Choosing N-representability conditions beyond P, Q and G: H₈⁻ on a square lattice with spacing 1.70 Å

H₈⁻, on the sites (0,2), (1,2), (1,3), (2,0), (2,1), (2,2), (2,3), (2,4) of a square lattice with spacing 1.70 Å. We keep all 9 electrons, in 8 atom-centred combinations of ROHF/cc-pVDZ orbitals of the doublet. They are 1 = s(H1), 2 = s(H2), 3 = s(H3), 4 = s(H4), 5 = s(H5), 6 = s(H6), 7 = s(H7), 8 = s(H8).

H = Σ h_pq E_pq + ½ Σ (pq|rs)(E_pq E_rs − δ_qr E_ps), where E_pq = a_p†a_q + b_p†b_q, and a and b annihilate up and down electrons. Our bounds are for this finite model, defined by these rounded integrals, with h_pq = h_qp, (pq|rs) = (qp|rs) = (rs|pq) and all others zero. Repulsion integrals under 3 were replaced by their mean field. All energies are in millihartree.
h11 = −1647, h22 = −2075, h33 = −1965, h44 = −1464, h55 = −1831, h66 = −2031, h77 = −1975, h88 = −1581, h12 = −71, h13 = −19, h14 = 2, h15 = 2, h16 = 7, h17 = 4, h18 = 2, h23 = −89, h24 = 2, h25 = −22, h26 = −81, h27 = −9, h28 = 4, h34 = −4, h35 = 6, h36 = −14, h37 = −88, h38 = −19, h45 = −74, h46 = 7, h47 = −2, h48 = 2, h56 = −78, h57 = 11, h58 = −2, h67 = −76, h68 = 8, h78 = −72
(11|11) = 604, (11|22) = 303, (11|33) = 216, (11|44) = 110, (11|55) = 139, (11|66) = 156, (11|77) = 138, (11|88) = 110, (22|22) = 694, (22|33) = 293, (22|44) = 140, (22|55) = 218, (22|66) = 297, (22|77) = 213, (22|88) = 138, (33|33) = 652, (33|44) = 98, (33|55) = 137, (33|66) = 212, (33|77) = 293, (33|88) = 216, (44|44) = 607, (44|55) = 304, (44|66) = 158, (44|77) = 104, (44|88) = 79, (55|55) = 674, (55|66) = 298, (55|77) = 154, (55|88) = 104, (66|66) = 645, (66|77) = 299, (66|88) = 157, (77|77) = 692, (77|88) = 303, (88|88) = 605
(12|12) = 7, (23|23) = 4, (26|26) = 5, (37|37) = 5, (45|45) = 8, (56|56) = 5, (67|67) = 6, (78|78) = 7
(11|12) = −10, (11|13) = 3, (11|14) = −3, (11|16) = 9, (11|17) = 4, (11|18) = −5, (11|26) = −8, (22|12) = −19, (22|13) = 3, (22|24) = 3, (22|25) = −3, (22|26) = −9, (22|28) = 4, (22|36) = 5, (22|37) = 3, (22|38) = −3, (22|45) = −3, (22|56) = 3, (22|78) = −4, (33|36) = 5, (44|14) = −3, (44|45) = −13, (44|46) = 10, (44|48) = −5, (44|56) = −9, (55|25) = −3, (55|26) = 4, (55|35) = 4, (55|45) = −18, (55|56) = −10, (55|57) = 3, (55|67) = −4, (66|12) = −9, (66|16) = 9, (66|25) = 3, (66|26) = −5, (66|27) = 5, (66|36) = 6, (66|45) = −10, (66|46) = 10, (66|56) = −7, (66|67) = −7, (66|68) = 9, (66|78) = −9, (77|12) = −4, (77|13) = −3, (77|17) = 4, (77|23) = 3, (77|36) = 4, (77|38) = 3, (77|47) = 3, (77|56) = −4, (77|57) = 3, (77|67) = −12, (77|78) = −18, (88|18) = −5, (88|28) = 4, (88|38) = 3, (88|48) = −5, (88|67) = −9, (88|68) = 9, (88|78) = −10

How cheaply can we bound the energy E of the lowest doublet to within 3? The variational 2-RDM (two-electron reduced density matrix) lower bound, or bootstrap, is a semidefinite program. Its unknowns are the one- and two-body moments (expectation values), and it minimizes ⟨H⟩ under conditions that the true state meets. The moments that it finds, the minimizer, need not be those of any state. They can be taken real, and averaged over spin rotations. For an open shell, averaging over rotations makes the program smaller but the bound weaker. We start with the sum rules ⟨N⟩ = 9, ⟨E_pq N⟩ = 9⟨E_pq⟩ and ⟨S²⟩ = ¾, and with ⟨O†O⟩ ≥ 0 for every O that removes two electrons (the P condition), adds two (Q) or moves one (G). At each step we try further conditions, going on to larger ones, up to a limit, if none gains much. We shortlist them by their results, and from that list keep the cheapest that meets the target, or else the cheapest that gains at least two thirds as much as the best.

For orbital 1, say, α1 = a1†a1, β1 = b1†b1, α1′ = 1 − α1, n1 = E11, m1 = 2 − n1, q1 = n1 − 1, S1 is its spin, and s1 projects on single occupation. A configuration lists the number of electrons in each orbital. The upper bound comes from a trial state, here the lowest doublet eigenvector, at −9651.00. Its main configurations, with their weights rounded down, are 11111211 12.3%, 11121111 6.0%, 11111112 5.3%, 21111111 5.2%, 11120211 4.4%, 11112111 4.4%. Numbers are computed in floating point unless they are called proved. Proved bounds are rounded outwards. Unproved energies and gains can be off by 1 in their last digit, as we round them so that they add up. Working uses the printed numbers, an expectation value given without working uses the unrounded moments, and a 0 may be a small number rounded.

Step 1. P, Q and G give −9695.49, which leaves a gap of 44.49. We show a few of the moments, rounded, in units of 10⁻³. We mostly pick ones that differ a lot from the trial state's, or that a test below depends on.
moment | meaning | trial state | minimizer
q5 | excess electrons in s(H5) | −1 | 33
s5 | s(H5) singly occupied | 694 | 724
s6 | s(H6) singly occupied | 545 | 670
S5·S6 | spin correlation of s(H5) and s(H6) | −111 | −163
E32 | an electron from s(H2) to s(H3) | 290 | 345
E73 | an electron from s(H3) to s(H7) | 279 | 343
E54m4 | an electron from s(H4) to s(H5), times holes in s(H4) | 215 | 184
Against the trial state, the minimizer changes the terms of H that move no electrons by −66.3. Among the others, it saves most on moving an electron from s(H3) to s(H7) (−11.0), then an electron from s(H2) to s(H3) (−9.5).

To find the numbered tests, we scan thousands of simple inequalities at the minimizer, and pick a few that it breaks, favouring short ones with a large estimated gain.

Erdahl's T1 condition is ⟨O†O + OO†⟩ ≥ 0 for any sum O of products of three annihilators. The three-body terms cancel.
(1) This tests the amplitude for moving an electron from s(H4) to s(H5) with the T1 operators u = a4b4a5, v = a4a5b5 and w = a4a6b6, writing (u,v) for ⟨u†v + vu†⟩.
(u,u) = ⟨α4β4α5 + α4′β4′α5′⟩ = ⟨1 − α4 − β4 − α5 + α4β4 + α4α5 + β4α5⟩ = 1000 − 617 − 617 − 516 + 265 + 143 + 408 = 66
(v,v) = ⟨α4α5β5 + α4′α5′β5′⟩ = ⟨1 − α4 − α5 − β5 + α4α5 + α4β5 + α5β5⟩ = 1000 − 617 − 516 − 516 + 143 + 408 + 154 = 56
(w,w) = ⟨α4α6β6 + α4′α6′β6′⟩ = ⟨1 − α4 − α6 − β6 + α4α6 + α4β6 + α6β6⟩ = 1000 − 617 − 621 − 621 + 370 + 392 + 285 = 188
(u,v) = ⟨b5†b4 − b5†b4α4 − b5†b4α5⟩ = 343 − 251 − 167 = −75
(u,w) = ⟨−a6†b6†b4a5⟩ = 9
(v,w) = ⟨a6†b6†b5a5⟩ = 19
For O = 6u + 6v − w, (O,O) = 36(66) + 36(56) + 188 + 72(−75) − 12(9) − 12(19) = −1156, which is impossible. The trial state gives 213.

(2) X = q4 + q5, the electrons in s(H4) and s(H5) less 2, takes integer values, so X² ≥ X.
⟨X⟩ = ⟨q4 + q5⟩ = 233 + 33 = 266
⟨X²⟩ = ⟨2 − s4 − s5 + 2 q4q5⟩ = 2000 − 704 − 724 + 2(−163) = 246
⟨½X(X − 1)⟩ = ½(246) − ½(266) = −10, which is impossible. The trial state gives 9.8.

T2 is like T1, but for products of a creator followed by two annihilators. T2′ extends T2 by letting each of its two squares add its own single annihilators, on any of the same orbitals, to O. Braces limit O to some orbitals. Three sets in braces give the orbitals for each of O's three factors. We can ask that a few orbitals have a positive reduced density matrix, with only the electron numbers and spins that the other orbitals can complete. Its higher moments are new unknowns, shared with any other condition on those orbitals.
A condition's cost is its number of Lagrange multipliers: one for an equation or inequality, and r(r + 1)/2 for each spin block with r rows, which makes 6304 for P, Q and G. Its least eigenvalue is that of its matrix at the current minimizer, in the moments' units, with a row for each distinct product of operators. Its gain is the rise in the bound when we add it and solve again. A density matrix has a row for each allowed state. Higher moments are chosen to make the least eigenvalue as large as possible, even where kept conditions share them.
To search for good orbitals for a type of condition, we estimate the gains of many choices, solve with up to three of the most promising, and list the best. Other candidates may just take the orbitals of a numbered test. In all we solve with 12 conditions, and list 8.
condition | cost | least eigenvalue | gain
density matrix of {4,5} | 15 | −3.5 | 1.87
T1 on {4,5,6} | 37 | −19 | 3.03
density matrices of {1,2,3}, {3,4,5}, {3,7,8} and {4,5,6} | 420 | −1.8 | 7.30
density matrices of all pairs | 420 | −3.5 | 3.22
T2 on {4,5,6} | 423 | −7.9 | 0.38
T2′ on {4,5,6} | 606 | −14 | 0.94
density matrix of {4,5,6,7} | 944 | −0.40 | 7.61
T2 on {1,2,3,5,6,7}†{1,2}{1,2,3} | 1347 | −18 | 1.70
We keep the density matrices of {1,2,3}, {3,4,5}, {3,7,8} and {4,5,6}, and the gap falls to 37.19.

Step 2.
moment | meaning | trial state | minimizer
s6 | s(H6) singly occupied | 545 | 645
S3·S5 | spin correlation of s(H3) and s(H5) | −13 | −44
S5·S6 | spin correlation of s(H5) and s(H6) | −111 | −148
E73 | an electron from s(H3) to s(H7) | 279 | 347
E53E65 | electrons from s(H3) to s(H5) and from s(H5) to s(H6) | −8 | −77

(3) This tests the amplitude for moving an electron from s(H3) to s(H6) with the T1 operators u = a4a5a6, v = a3a4a5 and w = a5a6a7.
(u,u) = ⟨α4α5α6 + α4′α5′α6′⟩ = ⟨1 − α4 − α5 − α6 + α4α5 + α4α6 + α5α6⟩ = 1
(v,v) = ⟨α3α4α5 + α3′α4′α5′⟩ = ⟨1 − α3 − α4 − α5 + α3α4 + α3α5 + α4α5⟩ = 67
(w,w) = ⟨α5α6α7 + α5′α6′α7′⟩ = ⟨1 − α5 − α6 − α7 + α5α6 + α5α7 + α6α7⟩ = 116
(u,v) = ⟨−a6†a3 + a6†a3α4 + a6†a3α5⟩ = 24
(u,w) = ⟨−a7†a4 + a7†a4α5 + a7†a4α6⟩ = 26
(v,w) = ⟨a6†a7†a4a3⟩ = 26
For O = 9u − 2v − w, (O,O) = 81(1) + 4(67) + 116 − 36(24) − 18(26) + 4(26) = −763, which is impossible. The trial state gives 198.

Doublet or quartet limits O to that spin.
We solve with 21 conditions, and list 12. From a long list like this one we also drop some at random, but never the best of all.
condition | cost | least eigenvalue | gain
(3) with any coefficients | 6 | −9.0 | 0.71
T1 on {5}{3,6}{4,7} | 46 | −9.0 | 0.71
density matrix of {1,2,4} | 105 | −0.03 | 0.01
quartet T2 on {3,5,7,8} | 300 | −13 | 0.43
density matrices of {1,2,4}, {1,2,5} and {1,2,6} | 315 | −0.35 | 0.45
density matrices of all pairs | 420 | 0.02 | 0.00
T2 on {1,2,3} | 423 | 4.6 | 0.00
density matrix of {4,5,6,7} | 944 | −0.24 | 3.33
quartet T2 on {1,2,3,6,7} | 1275 | −19 | 0.98
T1 on {2,3,7}{1,2,6,7,8}{1,3,6,7,8} | 2143 | −31 | 7.32
T1 on {1,2,3,6,7,8} | 2695 | −36 | 8.60
T2 on {1,2,3,7,8}†{1,3,7,8}{1,3,7,8} | 3705 | −21 | 0.45
The last addition has cut the gain of the density matrices of all pairs from 3.22 to 0.00. We keep T1 on {2,3,7}{1,2,6,7,8}{1,3,6,7,8}, and the gap falls to 29.87.

Step 3.
moment | meaning | trial state | minimizer
S3·S5 | spin correlation of s(H3) and s(H5) | −13 | −42
S5·S6 | spin correlation of s(H5) and s(H6) | −111 | −152
E32 | an electron from s(H2) to s(H3) | 290 | 329
E73 | an electron from s(H3) to s(H7) | 279 | 336
E53E65 | electrons from s(H3) to s(H5) and from s(H5) to s(H6) | −8 | −66

(4) This tests the amplitude for moving an electron from s(H3) to s(H6) with the T1 operators u = a4a5a6, v = a3a4a5 and w = a4a6a7.
(u,u) = ⟨α4α5α6 + α4′α5′α6′⟩ = ⟨1 − α4 − α5 − α6 + α4α5 + α4α6 + α5α6⟩ = 3
(v,v) = ⟨α3α4α5 + α3′α4′α5′⟩ = ⟨1 − α3 − α4 − α5 + α3α4 + α3α5 + α4α5⟩ = 69
(w,w) = ⟨α4α6α7 + α4′α6′α7′⟩ = ⟨1 − α4 − α6 − α7 + α4α6 + α4α7 + α6α7⟩ = 186
(u,v) = ⟨−a6†a3 + a6†a3α4 + a6†a3α5⟩ = 23
(u,w) = ⟨a7†a5 − a7†a5α4 − a7†a5α6⟩ = 31
(v,w) = ⟨−a6†a7†a5a3⟩ = 44
For O = 10u − 2v − w, (O,O) = 100(3) + 4(69) + 186 − 40(23) − 20(31) + 4(44) = −602, which is impossible. The trial state gives 269.

We solve with 13 conditions, and list 10.
condition | cost | least eigenvalue | gain
(4) with any coefficients | 6 | −6.2 | 0.38
T1 on {4}{3,6}{5,7} | 46 | −6.3 | 0.39
quartet T2 on {4,5,6,7,8} | 1275 | −13 | 0.70
density matrices of {3,4,5,6} and {4,5,6,7} | 1888 | −0.35 | 4.18
T2 on {4,5,6,7} | 2380 | −6.9 | 0.41
T1 on {1,2,3,6,7,8} | 2695 | −13 | 1.28
T2 on {4,5,6,7,8}†{4,5,6,8}{4,5,6,8} | 3705 | −13 | 0.62
T1 on {2,3,4,5,6,7,8} | 6958 | −27 | 7.61
T2 on {2,4,5,6,7,8}†{4,5,8}{4,5,6,7} | 8745 | −17 | 1.89
T2 on {4,5,6,7,8} | 9150 | −21 | 1.63
We keep T1 on {2,3,4,5,6,7,8}, and the gap falls to 22.26.

Step 4.
moment | meaning | trial state | minimizer
s6 | s(H6) singly occupied | 545 | 605
S1·S4 | spin correlation of s(H1) and s(H4) | 3 | 32
S3·S5 | spin correlation of s(H3) and s(H5) | −13 | −36
E32 | an electron from s(H2) to s(H3) | 290 | 326
E73 | an electron from s(H3) to s(H7) | 279 | 318
Against the trial state, the minimizer changes the terms of H that move no electrons by −30.5. Among the others, it saves most on moving an electron from s(H3) to s(H7) (−6.6), then an electron from s(H2) to s(H3) (−6.2), then an electron from s(H2) to s(H6) (−2.1).

We solve with 10 conditions, and list 8.
condition | cost | least eigenvalue | gain
density matrices of all pairs | 420 | 0.03 | 0.00
density matrix of {1,2,3,6} | 944 | −0.19 | 2.21
density matrices of {3,4,5,6} and {4,5,6,7} | 1888 | −0.14 | 1.10
density matrices of {1,2,3,6} and {3,6,7,8} | 1888 | −0.19 | 3.22
quartet T2 on {1,2,3,5,6,7} | 4095 | −15 | 1.14
T2 on {1,2,3,6,7} | 9150 | −13 | 0.87
all of T1 | 15792 | −25 | 6.53
T2 on {1,2,3,6,7,8}†{1,2,3,7,8}{1,2,6,7,8} | 25005 | −16 | 2.46
We keep all of T1, and the gap falls to 15.73.

Step 5.
moment | meaning | trial state | minimizer
S3·S4 | spin correlation of s(H3) and s(H4) | 0 | 14
S3·S7 | spin correlation of s(H3) and s(H7) | −103 | −125
S6·S7 | spin correlation of s(H6) and s(H7) | −102 | −124
E32 | an electron from s(H2) to s(H3) | 290 | 320
E73 | an electron from s(H3) to s(H7) | 279 | 310

We solve with 7 conditions, and list 5.
condition | cost | least eigenvalue | gain
density matrices of {1,2,3,6} and {3,6,7,8} | 1888 | −0.06 | 1.38
T2 on {3,5,7,8} | 2380 | −2.5 | 0.04
quartet T2 on {2,3,5,6,7,8} | 4095 | −6.0 | 0.37
quartet T2 | 25200 | −9.7 | 1.58
T2′ on {2,3,4,6,8}†{3,5,6,7,8}{1,2,3,5,6,7,8} | 34211 | −20 | 3.24
We keep T2′ on {2,3,4,6,8}†{3,5,6,7,8}{1,2,3,5,6,7,8}, and the gap falls to 12.49.

Step 6.
moment | meaning | trial state | minimizer
S2·S3 | spin correlation of s(H2) and s(H3) | −111 | −132
S3·S4 | spin correlation of s(H3) and s(H4) | 0 | 15
S3·S5 | spin correlation of s(H3) and s(H5) | −13 | −35
E32 | an electron from s(H2) to s(H3) | 290 | 318
E73 | an electron from s(H3) to s(H7) | 279 | 300

condition | cost | least eigenvalue | gain
density matrices of {1,2,3,6} and {2,4,5,6} | 1888 | −0.07 | 1.26
quartet T2 on {1,2,3,5,6,7,8} | 10878 | −5.8 | 0.24
quartet T2 | 25200 | −7.0 | 0.65
T2′ on {1,2,3,4,6,8} | 30201 | −17 | 2.19
We keep T2′ on {1,2,3,4,6,8}, and the gap falls to 10.30.

In one more step we solve with 4 conditions, but the one that we would keep narrows the gap by only 5%. We stop without it.

These six additions cost 89725, and fall short of the target. Leaving out each addition in turn would lose 0.22, 0.00, 0.00, 1.82, 3.66 and 2.19. For comparison, P, Q and G would leave 16.29 with all of T1 at a cost of 15792, or 3.89 with all of T2′ at a cost of 164856.

For the member of the multiplet with Sz = S, which S₊ annihilates, instead of the average over rotations, P, Q and G alone would cost 18200 and leave an energy gap of 34.80.

For the conditions that we kept, the Lagrange multipliers write H as a constant plus terms with nonnegative expectation values (a sum-of-squares certificate, too long to print). Rounding them and the trial state, checking in exact arithmetic and rounding the result outwards proves −9661.31 ≤ E ≤ −9651.00.
Evaluating the certificate in the trial state shows where the remaining gap is, rounded so as to add up: 0.08 in P, 0.73 in Q, 2.72 in G, 0.29 in the density matrices of {1,2,3}, {3,4,5}, {3,7,8} and {4,5,6}, 3.42 in all of T1, 2.03 in T2′ on {2,3,4,6,8}†{3,5,6,7,8}{1,2,3,5,6,7,8} and 1.03 in T2′ on {1,2,3,4,6,8}. The other conditions have under 0.01 each.